A characteristic polynomial for the Bose–Hubbard model on a tetrahedron

The bonds ⟨ij⟩ are 1–2, 1–3, 1–4, 2–3, 2–4, 3–4. N bosons have H = −Σ t(bᵢ†bⱼ + bⱼ†bᵢ) + Σ U nᵢ(nᵢ − 1)/2. Enclose the lowest eigenvalue E₀ for
  (a) N = 3; t = 1; U = 1
  (b) N = 3; t = 3; U = −1

Bounds are rounded outwards (lower ones down, upper ones up). Percentages come from the rounded numbers as printed.

(a) Use the symmetric wavefunction ψ of the N positions, labelled by the sites' occupations. A hop from a site with n bosons then carries a factor n. No off-diagonal element is positive, so by Perron–Frobenius some ground state is nonnegative and has every symmetry. Up to the site permutations (1 2 3 4) and (1 2), the amplitudes (with their weights) are ψ₁ on 3000 (4), ψ₂ on 2100 (36), ψ₃ on 1110 (24). The weight w counts the configurations that share an amplitude, times N!/Π nᵢ!. H is symmetric for the squared norm Σ wψ², and ⟨H⟩ = Σ wψ(Hψ)/Σ wψ². On the amplitudes, H acts as
  (Hψ)₁ = 3ψ₁ − 9ψ₂
  (Hψ)₂ = −ψ₁ − 3ψ₂ − 4ψ₃
  (Hψ)₃ = −6ψ₂ − 3ψ₃
The sums of the principal minors, size by size, are 3 − 3 − 3 = −3; −18 − 9 − 15 = −42; −18. So q(x) = det(x − H) = x³ + 3x² − 42x + 18.

Expand about a whole number just below the spectrum: q(−9 + u) = u³ − 24u² + 147u − 90. The roots u are real because H is Hermitian, and positive because the signs alternate. With cₖ the coefficient of uᵏ, Σ 1/u = −c₁/c₀ and Σ 1/u² = (c₁² − 2c₀c₂)/c₀², and each sum exceeds the term of the lowest root. Σ 1/u = 49/30 gives E₀ ≥ −8.3878 (Newton's step), and Σ 1/u² = (147² − 2·90·24)/90² gives E₀ ≥ −9 + 90/√17289 ≥ −8.3156. The quotient of the sums is a weighted mean of the roots, so E₀ ≤ −9 + 147·90/17289 ≤ −8.2347. The trial state ψ = (4, 5, 6) has Hψ = (−33, −43, −48) and ⟨H⟩ = (−528 − 7740 − 6912)/(64 + 900 + 864) = −3795/457 ≤ −8.3041.

Hence −8.3156 ≤ E₀ ≤ −8.3041, a gap of 0.14% of the trial energy's depth below the best unsymmetrized configuration (at 0). Numerically (uncertified) E₀ ≈ −8.3129, so the upper bound has 77% of the slack.

(b) Now
  (Hψ)₁ = −3ψ₁ − 27ψ₂
  (Hψ)₂ = −3ψ₁ − 13ψ₂ − 12ψ₃
  (Hψ)₃ = −18ψ₂ − 9ψ₃
The minors add to −3 − 13 − 9 = −25; −42 + 27 − 99 = −114; 1026. So q(x) = x³ + 25x² − 114x − 1026.

Now q(−28 + u) = u³ − 59u² + 838u − 186. Σ 1/u = 419/93 gives E₀ ≥ −27.7781, and Σ 1/u² = (838² − 2·186·59)/186² gives E₀ ≥ −28 + 186/√680296 ≥ −27.7745. Their quotient gives E₀ ≤ −28 + 838·186/680296 ≤ −27.7708. The trial state ψ = (1, 1, 1) has Hψ = (−30, −28, −27) and ⟨H⟩ = (−120 − 1008 − 648)/(4 + 36 + 24) = −111/4 = −27.75.

Hence −27.7745 ≤ E₀ ≤ −27.7708, a gap of 0.015% of the upper bound's depth below the best unsymmetrized configuration (at −3). Numerically E₀ ≈ −27.77448, so the upper bound has over 99% of the slack.